A donor with 27 nuclei, in a field

An electron spin 1/2 has H = 70 Sᶻ + Σ A S·I (model values, MHz) with 1 × ³¹P (I = 1/2, A = 15), 2 × ²⁹Si (I = 1/2, A = 10) and 24 × ²⁹Si (I = 1/2, A = 4). Bound the lowest energy E at M = Sᶻ + Σ Iᶻ = −6, 0 and 10.

Bounds are rounded outwards (lower ones down, upper ones up), and the pieces' minima and the coefficients in Hψ/ψ are rounded down. Gains and percentages come from the printed bounds.

A star of bonds has no sign problem, so by Perron–Frobenius each group's total spin K is maximal in the lowest state, K = (1/2, 1, 12). Give each a piece A S·K + βSᶻ − μm, with m = Sᶻ + Kᶻ. These sum to H − μM if Σβ = 70 + 2μ, and then E ≥ μM + the sum of their minima. Their lower Breit–Rabi levels are −A/4 − μm − ½√(A²(K+½)² + 2Aβm + β²), or AK/2 ± β/2 − μm in the stretched states m = ±(K+½). With μ = 0, β = (37, 30, 3) gives E ≥ −23.713 − 21.375 − 27.387 = −72.475 at every M.

Barta's bound is E ≥ min Hψ/ψ for any ψ > 0, with the off-diagonal elements made negative. View a group as 2K qubits with n up, and take ψ = Π zⁿ. To the diagonal energy, flip-flops add −Σ|A|z(2K − n)/2 with the electron up, and −Σ|A|n/(2z) with it down.

M = −6. The basis state Sᶻ = −1/2, Kᶻ = (1/2, 1, −7) gives E ≤ −(70 + 15×1/2 + 10×1 − 4×7)/2 = −29.75. With μ = −2.1 the minima are:
  A = 15, β = 8.8, at m = 0: −3.75 − ½√(15² + 8.8²) ≥ −12.446
  A = 10, β = 7, at m = 1/2: −2.5 + 1.05 − ½√(15² + 70 + 7²) ≥ −10.724
  A = 4, β = 50, at m = −13/2: −1 − 13.65 − ½√(50² − 2600 + 50²) ≥ −39.145
So E ≥ −12.446 − 10.724 − 39.145 + 12.6 = −49.715. With z = (1.8, 1.8, 0.99), Hψ/ψ is at least:
  electron up, Σn = 7: −76.77 + 21n₁ + 14n₂ + 3.98n₃, least at (0, 0, 7): −48.91
  electron down, Σn = 8: −2.25 − 11.667n₁ − 7.778n₂ − 4.021n₃, least at (1, 2, 5): −49.578
So E ≥ −49.578 by Barta. Diagonalizing 12 states certifies [−40.8799, −40.8798], with ⟨Kᶻ⟩ ≈ (0.24, 0.33, −6.25).

M = 0. The basis state Sᶻ = −1/2, Kᶻ = (1/2, 1, −1) gives E ≤ −(70 + 15×1/2 + 10×1 − 4×1)/2 = −41.75. With μ = −1.4 the minima are:
  A = 15, β = 13.2, at m = 0: −3.75 − ½√(15² + 13.2²) ≥ −13.741
  A = 10, β = 8, at m = 1/2: −2.5 + 0.7 − ½√(15² + 80 + 8²) ≥ −11.405
  A = 4, β = 46, at m = −1/2: −1 − 0.7 − ½√(50² − 184 + 46²) ≥ −34.987
So E ≥ −13.741 − 11.405 − 34.987 = −60.133. With z = (2.2, 2.2, 2.2), Hψ/ψ is at least:
  electron up, Σn = 13: −141.85 + 24n₁ + 16n₂ + 6.4n₃, least at (0, 0, 13): −58.65
  electron down, Σn = 14: −2.25 − 10.91n₁ − 7.273n₂ − 2.91n₃, least at (1, 2, 11): −59.716
So E ≥ −59.716 by Barta. Diagonalizing 12 states certifies [−51.9011, −51.9010], with ⟨Kᶻ⟩ ≈ (0.34, 0.62, −0.58).

M = 10. The basis state Sᶻ = −1/2, Kᶻ = (1/2, 1, 9) gives E ≤ −(70 + 15×1/2 + 10×1 + 4×9)/2 = −61.75. With μ = −0.7 the minima are:
  A = 15, β = 25.6, at m = 0: −3.75 − ½√(15² + 25.6²) ≥ −18.586
  A = 10, β = 19, at m = 1/2: −2.5 + 0.35 − ½√(15² + 190 + 19²) ≥ −16.079
  A = 4, β = 24, at m = 17/2: −1 + 5.95 − ½√(50² + 1632 + 24²) ≥ −29.358
So E ≥ −18.586 − 16.079 − 29.358 − 7 = −71.023. With z = (4.3, 5.4, 15), Hψ/ψ is at least:
  electron up, Σn = 23: −804 + 39.75n₁ + 32n₂ + 32n₃, least at (0, 2, 21): −68
  electron down, Σn = 24: −2.25 − 9.245n₁ − 5.926n₂ − 2.134n₃, least at (1, 2, 21): −68.161
So E ≥ −68.161 by Barta. Diagonalizing 12 states certifies [−65.7340, −65.7339], with ⟨Kᶻ⟩ ≈ (0.47, 0.92, 9.08).

Each bound's distance from the upper end of E's enclosure, relative to that end's gain below the basis state. The last two bounds optimize a log ψ that is quadratic in the n's:
M | gain | pieces | Barta | quadratic, lower | quadratic, upper
−6 | 11.1298 | 79% | 78% | −41.31 (3.9%) | −40.8736 (0.056%)
0 | 10.151 | 81% | 77% | −52.39 (4.8%) | −51.8962 (0.047%)
10 | 3.9839 | 133% | 61% | −65.97 (5.9%) | −65.7321 (0.045%)